Casimir inequalities for a spin-(1, 1, 3/2) Heisenberg strip with three sites, two triangles and two squares per cell

Each cell n ∈ ℤ has spins aₙ, bₙ and cₙ of lengths 1, 1 and 3/2 (ħ = 1), and

H = Σₙ [4 (aₙ·bₙ + aₙ·aₙ₊₁ + bₙ·cₙ + bₙ·aₙ₊₁ + cₙ·bₙ₊₁) + aₙ·cₙ].

Bound the ground-state energy per cell, e, in exact rationals by adding angular momenta.

Bounds and percentage ranges are rounded outwards (lower ends down, upper ends up), but a fraction's decimal after ≈ is rounded to the nearest. The gap and percentages come from the printed bounds.

Averaged over n, let x = ⟨aₙ·bₙ⟩, y = ⟨aₙ·cₙ⟩, z = ⟨aₙ·aₙ₊₁⟩, u = ⟨bₙ·cₙ⟩, v = ⟨bₙ·aₙ₊₁⟩ and w = ⟨cₙ·bₙ₊₁⟩, so that e = 4x + y + 4z + 4u + 4v + 4w. A block here is two groups of spins, with one coupling inside each and one between them. The pairs in a group of total length A add up to [A(A + 1) − Σs(s + 1)]/2, and groups of lengths A ≥ B have a scalar product in [−B(A + 1), AB]. A block's lowest level is a linear inequality on the means, and a linear program combines these.

Single bonds give x ≥ −2, y ≥ −5/2, z ≥ −2, u ≥ −5/2, v ≥ −2 and w ≥ −5/2, so e ≥ −8 − 5/2 − 8 − 10 − 8 − 10 = −93/2 = −46.5.

Blocks of three spins:
- (a₁ + b₁ + c₁)² ≥ 3/4 (spin ½ or more) puts its three pairs' sum at or above (3/4 − 2×2 − 15/4)/2, so x + y + u ≥ −7/2 (the last optimum had −7).
- (a₁ + b₁ + a₂)² ≥ 0 puts its three pairs' sum at or above (0 − 3×2)/2, so x + z + v ≥ −3 (was −6).
- With a₁ + b₁ of length 0, 1 or 2, 2 a₂·(a₁ + b₁) + a₁·b₁ is at least 0 − 2 = −2, −4 − 1 = −5 or −6 + 1 = −5, so x + 2z + 2v ≥ −5 (was −10).
- b₂·(c₁ + c₂) ≥ −1×(3 + 1), so u + w ≥ −4 (was −5).
Then e = (x + y + u) + 2(x + z + v) + (x + 2z + 2v) + 3(u + w) + w ≥ −7/2 − 6 − 5 − 12 − 5/2 = −29. An optimal point is x = −1, y = −1, z = −1, u = −3/2, v = −1, w = −5/2.

Blocks of four spins:
- With a₁ + b₁ of length 0, 1 or 2, 4 (a₁ + b₁)·(c₁ + a₂) + 7 a₁·b₁ is at least 0 − 14 = −14, −14 − 7 = −21 or −28 + 7 = −21, so 7x + 4y + 4z + 4u + 4v ≥ −21 (was −25).
Then e = (1/4)(7x + 4y + 4z + 4u + 4v) + (3/2)(x + z + v) + (3/4)(x + 2z + 2v) + 3(u + w) + w ≥ −21/4 − 9/2 − 15/4 − 12 − 5/2 = −28. An optimal point is x = −1, y = 0, z = −1, u = −3/2, v = −1, w = −5/2. Such blocks of five or six gain nothing in x, y, z, u, v and w alone.

Bring in the uncoupled p = ⟨cₙ·aₙ₊₁⟩, q = ⟨cₙ·cₙ₊₁⟩ and r = ⟨cₙ·aₙ₊₂⟩, which must cancel in the end:
- With c₁ + a₂ + c₂ + a₃ of length 0, 1, 2, 3, 4 or 5, 4 b₂·(c₁ + a₂ + c₂ + a₃) + c₁·a₂ + c₁·c₂ + c₁·a₃ + a₂·c₂ + a₂·a₃ + c₂·a₃ is at least −23/4, −51/4, −59/4, −63/4, −63/4 or −59/4, so 4x + y + z + 4u + 4v + 4w + 2p + q + r ≥ −63/4.
- With a₁ + a₂ of length 0, 1 or 2, −2 c₁·(a₁ + a₂) + 3 a₁·a₂ is at least 0 − 6 = −6, −3 − 3 = −6 or −6 + 3 = −3, so −2y + 3z − 2p ≥ −6.
- With a₂ + c₂ of length ½, 3/2 or 5/2, −5 c₁·(a₂ + c₂) + 3 a₂·c₂ is at least −15/4 − 15/2 = −45/4, −45/4 − 3 = −57/4 or −75/4 + 9/2 = −57/4, so 3y − 5p − 5q ≥ −57/4.
- a₂·(a₁ + a₃) ≥ −1×(2 + 1), so z ≥ −3/2.
- With a₂ + a₃ of length 0, 1 or 2, −2 c₁·(a₂ + a₃) + 3 a₂·a₃ is at least 0 − 6 = −6, −3 − 3 = −6 or −6 + 3 = −3, so 3z − 2p − 2r ≥ −6.
- c₁·c₂ ≤ 3/2×3/2, so q ≤ 9/4.
Then e = (4x + y + z + 4u + 4v + 4w + 2p + q + r) + (3/16)(−2y + 3z − 2p) + (1/8)(3y − 5p − 5q) + (15/16)z + (1/2)(3z − 2p − 2r) − (3/8)q ≥ −63/4 − 9/8 − 57/32 − 45/32 − 3 − 27/32 = −765/32 ≈ −23.9063. An optimal point is x = −7/16, y = 3/32, z = −3/2, u = −3/2, v = −1/16, w = −5/2, p = 21/32, q = 9/4, r = 3/32.

All two-group blocks of up to six among seven consecutive spins (ordered a₁, b₁, c₁, a₂, …), with 18 unknowns, give e ≥ −23.7901 from 9 inequalities, a separate certificate that is not printed. The uncoupled p, q and r were picked with hindsight, by trying subsets of the means in this program's certificate.

From above, take products of blocks in which two groups at full length are coupled to their least total spin. The projection theorem gives the moments, and a bond between blocks has their product. Periods of 1, 2 and 3 cells were searched.
- Single spins, repeated every two cells: point a₁, b₁, b₂ up and c₁, a₂, c₂ down. Then x = (1 − 1)/2 = 0, y = (−3/2 + 3/2)/2 = 0, z = −1, u = −3/2, v = (−1 + 1)/2 = 0 and w = −3/2, so e ≤ −16.
- Pairs, repeated every three cells: couple a₂ with a₃ to a singlet, so that ⟨a₂·a₃⟩ = −2; point a₁, c₁, c₂, c₃ up and b₁, b₂, b₃ down. Then x = (−1 + 2×0)/3 = −1/3, y = (3/2 + 2×0)/3 = 1/2, z = (2×0 − 2)/3 = −2/3, u = −3/2, v = (2×0 − 1)/3 = −1/3 and w = −3/2, so e ≤ −101/6 ≈ −16.8333.
- Up to four spins, repeated every three cells: couple c₁ + a₂ (spin 5/2) with b₁ + b₂ (spin 2) to total spin ½, pointing up, so that, for example, ⟨b₁·c₁⟩ = −21/10, ⟨b₁·a₂⟩ = −7/5, ⟨cᶻ₁⟩ = 7/10, ⟨aᶻ₂⟩ = 7/15 and ⟨bᶻ₁⟩ = −1/3; couple c₂ + c₃ (spin 3) with b₃ to total spin 2, pointing up, so that, for example, ⟨c₂·b₃⟩ = −2, ⟨cᶻ₂⟩ = 4/3 and ⟨bᶻ₃⟩ = −2/3; couple a₃ with a₄ to a singlet, so that ⟨a₃·a₄⟩ = −2. Then x = (2×0 − 7/5)/3 = −7/15, y = (2×0 + 28/45)/3 = 28/135, z = (2×0 − 2)/3 = −2/3, u = (−21/10 − 4/9 − 2)/3 = −409/270, v = (−7/5 + 2×0)/3 = −7/15 and w = (−21/10 − 2 − 4/9)/3 = −409/270, so e ≤ −824/45 ≈ −18.3111.

Numerically, locally translation-invariant density matrices on 7 spins certify e ≥ −23.005 (2 s for the best cluster tried), and a matrix-product state of bond dimension 32 certifies e ≤ −22.113 (2 s). The gap between the rational bounds −23.7901 (from all two-group blocks) and −824/45 is 5.48, about 25% of |e| ≈ 22.113. By the numerical bounds, the rational lower bound's own error is 14 to 31% of that gap.

The matrix-product state has x = −0.3666, y = 0.1660, z = −1.0900, u = −1.8375, v = −0.3959, w = −1.8798, p = 0.6300, q = 1.9218 and r = 0.2591 (uncertified). Its excess over −765/32, which includes its own error, is the sum of each inequality's slack times its multiplier:

inequality | slack | multiplier | product
4x + y + z + 4u + 4v + 4w + 2p + q + r ≥ −63/4 | 0.3477 | 1 | 0.3477
−2y + 3z − 2p ≥ −6 | 1.1380 | 3/16 | 0.2134
3y − 5p − 5q ≥ −57/4 | 1.9890 | 1/8 | 0.2486
z ≥ −3/2 | 0.4100 | 15/16 | 0.3844
3z − 2p − 2r ≥ −6 | 0.9518 | 1/2 | 0.4759
q ≤ 9/4 | 0.3282 | 3/8 | 0.1231

These products, from the rounded means, add up to 1.7931.

With coupling J on the x, z, u, v and w bonds, e = Jx + y + Jz + Ju + Jv + Jw. Keep to coupled pairs. Other blocks then matter too, and give y + z ≥ −7/2, y + w ≥ −9/2, y + v ≥ −7/2, y + z + v ≥ −9/2, y + u + w ≥ −6, v + w ≥ −7/2 and y + 2z + v ≥ −11/2.

J | optimal x, y, z, u, v, w | e ≥
0 to 1/3 | 1/3, −5/2, −1, −4/3, −1, −2 | −5/2 − 5J
1/3 to 1/2 | 3/7, −17/7, −1, −3/2, −15/14, −29/14 | −17/7 − (73/14)J
1/2 to 7/11 | 3/7, −9/4, −1, −3/2, −5/4, −9/4 | −9/4 − (39/7)J
7/11 to 14/11 | 2/7, −2, −5/4, −3/2, −1, −5/2 | −2 − (167/28)J
14/11 to 7/4 | 1/7, −3/2, −3/2, −3/2, −1, −5/2 | −3/2 − (89/14)J
7/4 to 5/2 | 0, −5/4, −3/2, −3/2, −1, −5/2 | −5/4 − (13/2)J
5/2 to 8 | −1, 0, −1, −3/2, −1, −5/2 | −7J